Dicke model of 4 + 1 qubits

Qubits with Pauli matrices X, Y, Z form groups of N = 4 and 1, and Σₛ sums over group s. They couple to an untruncated mode through q = a + a† and yₛ = ΣₛXᵢ/√Nₛ. In units of a's quantum,
H = a†a + 0.25Σ₁Zᵢ + 0.75Σ₂Zᵢ + 0.3qy₁ + 0.3qy₂.
Enclose the ground energy E over all spin sectors, and ⟨q²⟩.

Bounds and percentage ranges are rounded outwards (lower ends down, upper ends up), and product states' energies are rounded up. Gaps and percentage errors come from the printed numbers.

With |A|² = A†A, a†a = |a − a†|²/4 + q²/4 − 1/2, so the commuting coordinates x = (q, y₁, y₂) have the potential xᵀKx/4, with K = [1, 0.6, 0.6; 0.6, 0, 0; 0.6, 0, 0]. The qubits' splittings are Δ = 0.5, 1.5. If each group were an oscillator (Holstein–Primakoff), the squared frequencies would be the eigenvalues of diag(1, 0.5, 1.5)(K + diag(0, 0.5, 1.5)), so z³ − 3.5z² + 2.3425z − 0.0225 = 0 and z ≈ 0.00975, 0.887, 2.60. The unrounded roots estimate E as (Σ√z − 3)/2 − 1.75 ≈ −1.9230. A product state with ⟨X⟩ = 0, 0, and each mode in its best Gaussian state, gives E ≤ −1.7500. Ritz's method on 310 permutation-symmetric states about it gives E ≤ −1.8804, a gain of C ≈ 0.130.

From below, subtract |A|²/4 for one operator A on each mode and each qubit, as if the ground state were a Gaussian in x.
For a: A = (a − a†) + 0.9q + 0.48y₁ + 0.26y₂. Its commutator leaves (0.9 − 1)/2 = −0.05.
For a qubit of group 1: A = −icY + 0.78(X − y₁/√4) + (0.3q + 0.6y₁ − 0.04y₂)/√4. Its own X has the weight 0.78 + (0.6 − 0.78)/4 = 0.735, so c = 0.5/0.735 ≈ 0.68027 makes the commutator supply 0.25Z. In the sum over the group, Σ(X − y/√N)² = N − y² and its cross terms cancel, so the group costs 4(c² + 0.78²)/4 ≤ 1.0712.
For the single qubit: A = −icY + 0.29q − 0.08y₁ + 1.26y₂, with c = 1.5/1.26. Adding 1.3²(y₂² − 1)/4 = 0 makes its cost (c² + 1.3²)/4 ≤ 0.7769.
Let W's rows be the linear forms in x that end each A. What is left of K is
K + diag(0, 0.78², 1.3²) − WᵀW = [0.0159, 0.0112, 0.0126; 0.0112, 0.0116, 0; 0.0126, 0, 0.0332].
That is positive semidefinite, with the nonzero pivots 0.016, 0.0037, 0.0020, so E ≥ −0.05 − 1.0712 − 0.7769 = −1.8981.

With more digits, and with parts of W left out:
restriction | lower bound | gap/C | time
no x in the mode's A (adiabatic) | −2.251 | 2.9 | 20 ms
W diagonal | −2.568 | 5.3 | 20 ms
no q in the qubits' A | −1.970 | 0.69 | 20 ms
no y in the mode's A | −2.049 | 1.3 | 10 ms
no restriction | −1.8863 | 0.045 | 20 ms
The oscillator estimate is too low by 28% to 33% of C.

Re-optimized squares give H + 0.05q² ≥ −1.8107 and H − 0.05q² ≥ −1.9937. Subtracting E ≤ −1.8804 and dividing shows 1.394 ≤ ⟨q²⟩ ≤ 2.266 in the ground state, where a's vacuum has 1.

With one thing changed, and C taken afresh in each row:
change | product state's ⟨X⟩ | its energy | oscillator estimate | E | gap/C
mode–qubit couplings × 0.25 | 0, 0 | −1.7500000 | −1.7561093 | [−1.7560933, −1.7560887] | 7.6e-4
× 0.5 | 0, 0 | −1.750000 | −1.775941 | [−1.775614, −1.775522] | 0.0036
× 0.75 | 0, 0 | −1.75000 | −1.81629 | [−1.81356, −1.81277] | 0.013
× 1.5 | 0.905, 0.817 | −2.255 | unstable | [−2.404, −2.318] | 1.4
× 2 | 0.972, 0.941 | −3.485 | unstable | [−3.587, −3.502] | 5.0
each N × 4 | 0, 0 | −7.0000 | −7.1730 | [−7.1560, −7.1507] | 0.035
each N × 20 | 0, 0 | −35.0000 | −35.1730 | [−35.1679, −35.1648] | 0.019